Which solvable potential comes closest to the Buckingham polarization potential?

In the continuum in three dimensions, H = −∇² + V(r) (ħ = 1, mass ½), with V(r) = −80/(1 + r²)². With n radial nodes, bound the levels (n = 0, ℓ = 3), (n = 1, ℓ = 2) and (n = 2, ℓ = 1) by pointwise comparison with solvable potentials. Errors, in brackets, are relative to the binding energy.

Bounds are rounded outwards (lower ones down, upper ones up). Errors and the gap come from the printed numbers.

Let U be V plus the centrifugal term. If U − W ≥ c everywhere, min–max puts each level above c plus W's level, and U − W ≤ c puts it below. Each c is proved in interval arithmetic, for rounded parameters. Only some of the forms tried are listed. On each side the last is the best, leaving aside any that barely improves on a simpler one. Errors are measured from the middle of the node count's interval.

For n = 0, ℓ = 3, U = −80/(1 + r²)² + 12/r², and a validated node count gives −3.799 < E < −3.798.
- The Pöschl–Teller form, W = α²s(s − 1)/sinh²(αr) − α²b(b + 1) sech²(αr), has the level −α²(b − s − 2n)² if b > s + 2n. With α = 1.4, s = 3.85 and b = 5.26: W = 21.5061/sinh²(1.4r) − 64.538096 sech²(1.4r) and U − W ≥ −0.025, tightest at r ≈ 0.72. Adding −(1.4·1.41)² ≈ −3.897 gives E ≥ −3.93 (3.5%).
- The Kratzer form, W = s(s − 1)/r² − b/r, has the level −b²/(2n + 2s)². With s = 5.13 and b = 58.4: W = 21.1869/r² − 58.4/r and U − W ≤ 29.214, tightest at r ≈ 0.42 and 1.0. Adding −(58.4/10.26)² ≈ −32.399 gives E ≤ −3.18 (16%).
- Pöschl–Teller, with α = 1.4, s = 4 and b = 5.47: W = 23.52/sinh²(1.4r) − 69.366164 sech²(1.4r) and U − W ≤ 0.59, tightest at r ≈ 0.81 and 2.8. Adding −(1.4·1.47)² ≈ −4.235 gives E ≤ −3.64 (4.2%).
The gap is 7.6%. This is how far the two best curves lie from U:
r | 0.49 | 0.71 | 1 | 1.4 | 1.9
probability inside r | 2% | 15% | 50% | 85% | 98%
Pöschl–Teller, below | 0.484 | 0.001 | 0.045 | 0.165 | 0.411
Pöschl–Teller, above | 0.682 | 0.049 | 0.082 | 0.248 | 0.151

For n = 1, ℓ = 2, U = −80/(1 + r²)² + 6/r², and a validated node count gives −1.867 < E < −1.866.
- Pöschl–Teller, with α = 1.3, s = 2.83 and b = 5.79: W = 8.752341/sinh²(1.3r) − 66.440829 sech²(1.3r) and U − W ≥ −0.523, tightest at r ≈ 0.47 and 1.7. Adding −(1.3·0.96)² ≈ −1.558 gives E ≥ −2.09 (12%).
- Pöschl–Teller, with α = 1.3, s = 3 and b = 5.88: W = 10.14/sinh²(1.3r) − 68.367936 sech²(1.3r) and U − W ≤ 0.123, tightest at r ≈ 0.92 and 4.8. Adding −(1.3·0.88)² ≈ −1.309 gives E ≤ −1.18 (37%).
- The Eckart form, W = s(s − 1)α²/sinh²(αr) − bα coth(αr), has the level −b²/(2n + 2s)² − α²(n + s)² if b > 2α(n + s)². With α = 0.97, s = 5.2 and b = 91.4: W = 20.549256/sinh²(0.97r) − 88.658 coth(0.97r) and U − W ≤ 88.979, tightest at r ≈ 0.47 and 1.6. Adding −(91.4/12.4)² − 6.014² ≈ −90.499 gives E ≤ −1.52 (19%).

For n = 2, ℓ = 1, U = −80/(1 + r²)² + 2/r², and a validated node count gives −0.6942 < E < −0.6941.
- Pöschl–Teller, with α = 1.2, s = 1.83 and b = 6.45: W = 2.187216/sinh²(1.2r) − 69.1956 sech²(1.2r) and U − W ≥ −0.5829, tightest at r ≈ 0.34 and 2.2. Adding −(1.2·0.62)² ≈ −0.5535 gives E ≥ −1.137 (64%).
- Eckart, with α = 0.84, s = 3.85 and b = 63.9: W = 7.742196/sinh²(0.84r) − 53.676 coth(0.84r) and U − W ≤ 53.6889, tightest at r ≈ 0.34, 2.0 and 8.7. Adding −(63.9/11.7)² − 4.914² ≈ −53.9758 gives E ≤ −0.286 (59%).

By these comparisons, the step from (n = 0, ℓ = 3) up to (n = 1, ℓ = 2) is between 1.55 and 2.41, which proves their order.